Handy–Bessis bounds for the potential 0.25/r⁸ + 6/r⁵ + 6r + 0.25r² (four dimensions, ℓ = 3)

A particle in four dimensions has H = ½p² + V(r), with V = 0.25/r⁸ + 6/r⁵ + 6r + 0.25r² and ħ = m = 1. Its angular momentum is ℓ = 3. Bound the lowest level of this sector, E₀.

Bounds, including derived ones, are rounded outwards (lower ones down, upper ones up). Widths come from the printed numbers.

The reduced radial function u obeys −0.5u″ + Uu = Eu, with U = 0.25r⁻⁸ + 6r⁻⁵ + 7.875r⁻² + 6r + 0.25r², and vanishes at the origin faster than any power. The lowest state has no node, so μₜ = ∫rᵗu dr are the moments of a positive measure. For a test function h, (H − E)h = R with
  R = −0.5h″ + (0.25r² + 6r + 7.875r⁻² + 6r⁻⁵ + 0.25r⁻⁸ − E)h.
At E = E₀, ∫Ru dr = 0. Taking h = rᵗ for any integer t gives
  0.25μₜ₊₂ + 6μₜ₊₁ − Eμₜ − 0.125(2t + 7)(2t − 9)μₜ₋₂ + 6μₜ₋₅ + 0.25μₜ₋₈ = 0
With μ₀ = 1, in terms of E, μ₁, μ₋₁, μ₂, μ₋₂, μ₃, μ₋₃, μ₋₄, μ₋₅ and μ₋₆,
  μ₋₈ = 4E − 24μ₁ − μ₂ − 31.5μ₋₂ − 24μ₋₅
  μ₋₉ = −24 − μ₁ + 4Eμ₋₁ − 27.5μ₋₃ − 24μ₋₆
  μ₋₇ = 4Eμ₁ − 31.5μ₋₁ − 24μ₂ − μ₃ − 24μ₋₄
  μ₋₁₀ = −1 − 96Eμ₁ + 732μ₋₁ + 576μ₂ + 4Eμ₋₂ + 24μ₃ + 556.5μ₋₄

Their Hankel matrix must be positive, also when weighted by r. Where that fails, some h has R > 0, which the integral above forbids at E₀. At E = 15,
  h = r⁴ − 7r³ + 16r² − 12.7r + 3.34
  h″ = 12r² − 42r + 32
  R = 0.25r⁶ + 4.25r⁵ − 53r⁴ + 197.825r³ − 313.49r² + 176.415r + 59.9 − 94.0125r⁻¹ − 15.6975r⁻² + 96r⁻³ − 75.95r⁻⁴ + 18.29r⁻⁵ + 4r⁻⁶ − 3.175r⁻⁷ + 0.835r⁻⁸
R is positive for r > 0, with minimum 0.034 at r ≈ 1.49. As h > 0 too, the local energy E + R/h exceeds E, and E₀ > 15 (Barta).
At E = 15,
  h = r⁵ + 100r⁴ − 700r³ + 1600r² − 1300r + 294 + 50r⁻¹
  h″ = 20r³ + 1200r² − 4200r + 3200 + 100r⁻³
  R = 0.25r⁷ + 31r⁶ + 410r⁵ − 5300r⁴ + 19772.875r³ − 31539r² + 17864r + 6896 − 10387.5r⁻¹ − 1884.75r⁻² + 9944r⁻³ − 7775r⁻⁴ + 1589r⁻⁵ + 700r⁻⁶ − 325r⁻⁷ + 73.5r⁻⁸ + 12.5r⁻⁹
R is positive for r > 0, with minimum 4.5 at r ≈ 1.47. Also h > 0, so E₀ > 15.
At E = 17,
  h = r⁵ − 11r⁴ + 46r³ − 90.5r² + 85.7r − 38.2 + 6.6r⁻¹
  h″ = 20r³ − 132r² + 276r − 181 + 13.2r⁻³
  R = 0.25r⁷ + 3.25r⁶ − 71.5r⁵ + 440.375r⁴ − 1305.7r³ + 2022.525r² − 1460.2r + 72.8125 + 496.6875r⁻¹ − 24.825r⁻² − 497.375r⁻³ + 511.45r⁻⁴ − 217.7r⁻⁵ + 16.975r⁻⁶ + 21.425r⁻⁷ − 9.55r⁻⁸ + 1.65r⁻⁹
R is positive for r > 0, with minimum 0.098 at r ≈ 2.18. Here h changes sign at r ≈ 0.837 and 2.59. Kept only where h < 0, so that hR < 0, the test function is a trial state of energy below E, so E₀ < 17.
The table has the best bounds found as more moments are used, each with an exactly checked h. Diagonalization guides the search for E. The interval's width is relative to the first excitation energy in this sector, E₁ − E₀ ≈ 3.84.

moments | matrix size | E₀ | width | seconds
r⁻⁶ to r⁴ | 6 | ≥ 13.4 | — | 0.02
r⁻⁷ to r⁵ | 7 | ≥ 14.2 | — | 0.03
r⁻⁸ to r⁶ | 8 | ≥ 15.1 | — | 0.04
r⁻⁹ to r⁷ | 9 | [15.3, 16.8] | 0.39 | 0.05
r⁻¹¹ to r⁹ | 11 | [15.89, 16.075] | 0.048 | 0.08
r⁻¹³ to r¹¹ | 13 | [16.010, 16.038] | 0.0073 | 0.1
r⁻¹⁵ to r¹³ | 15 | [16.0256, 16.0289] | 8.6×10⁻⁴ | 0.2
r⁻¹⁷ to r¹⁵ | 17 | [16.02643, 16.02670] | 7.0×10⁻⁵ | 0.3
r⁻²¹ to r¹⁹ | 21 | [16.0265031, 16.0265066] | 9.1×10⁻⁷ | 0.6

With moments from r⁻¹¹ to r⁹: without the matrix weighted by r, only E₀ ≥ 14.2 is found.

Let E* be the lowest level for ℓ = 4. With test functions h,
  R = −0.5h″ + (0.25r² + 6r + 12.375r⁻² + 6r⁻⁵ + 0.25r⁻⁸ − E)h
  0.25μₜ₊₂ + 6μₜ₊₁ − Eμₜ − 0.125(2t + 9)(2t − 11)μₜ₋₂ + 6μₜ₋₅ + 0.25μₜ₋₈ = 0
  μ₋₈ = 4E − 24μ₁ − μ₂ − 49.5μ₋₂ − 24μ₋₅
  μ₋₉ = −24 − μ₁ + 4Eμ₋₁ − 45.5μ₋₃ − 24μ₋₆
  μ₋₇ = 4Eμ₁ − 49.5μ₋₁ − 24μ₂ − μ₃ − 24μ₋₄
At E = 16.5,
  h = r⁴ − 7r³ + 16r² − 12.6r + 3.6
  h″ = 12r² − 42r + 32
  R = 0.25r⁶ + 4.25r⁵ − 54.5r⁴ + 208.35r³ − 332.325r² + 163.875r + 122.6 − 149.925r⁻¹ + 2.55r⁻² + 96r⁻³ − 75.35r⁻⁴ + 19.85r⁻⁵ + 4r⁻⁶ − 3.15r⁻⁷ + 0.9r⁻⁸
R is positive for r > 0, with minimum 0.26 at r ≈ 1.65. Also h > 0, so E* > 16.5.
At E = 18.5,
  h = r⁵ − 11.4r⁴ + 50r³ − 105r² + 109r − 54.3 + 10.5r⁻¹
  h″ = 20r³ − 136.8r² + 300r − 210 + 21r⁻³
  R = 0.25r⁷ + 3.15r⁶ − 74.4r⁵ + 484.65r⁴ − 1525.375r³ + 2510.25r² − 1870.925r − 120.825 + 1086.225r⁻¹ − 371.9625r⁻² − 510.3125r⁻³ + 651.15r⁻⁴ − 313.3r⁻⁵ + 36.75r⁻⁶ + 27.25r⁻⁷ − 13.575r⁻⁸ + 2.625r⁻⁹
R is positive for r > 0, with minimum 0.031 at r ≈ 1.23. Here h changes sign at r ≈ 0.884 and 2.60, so E* < 18.5.
Moments from r⁻²¹ to r¹⁹ put E* in [17.6129469, 17.6129514], and E* − E₀ in [1.5864403, 1.5864483].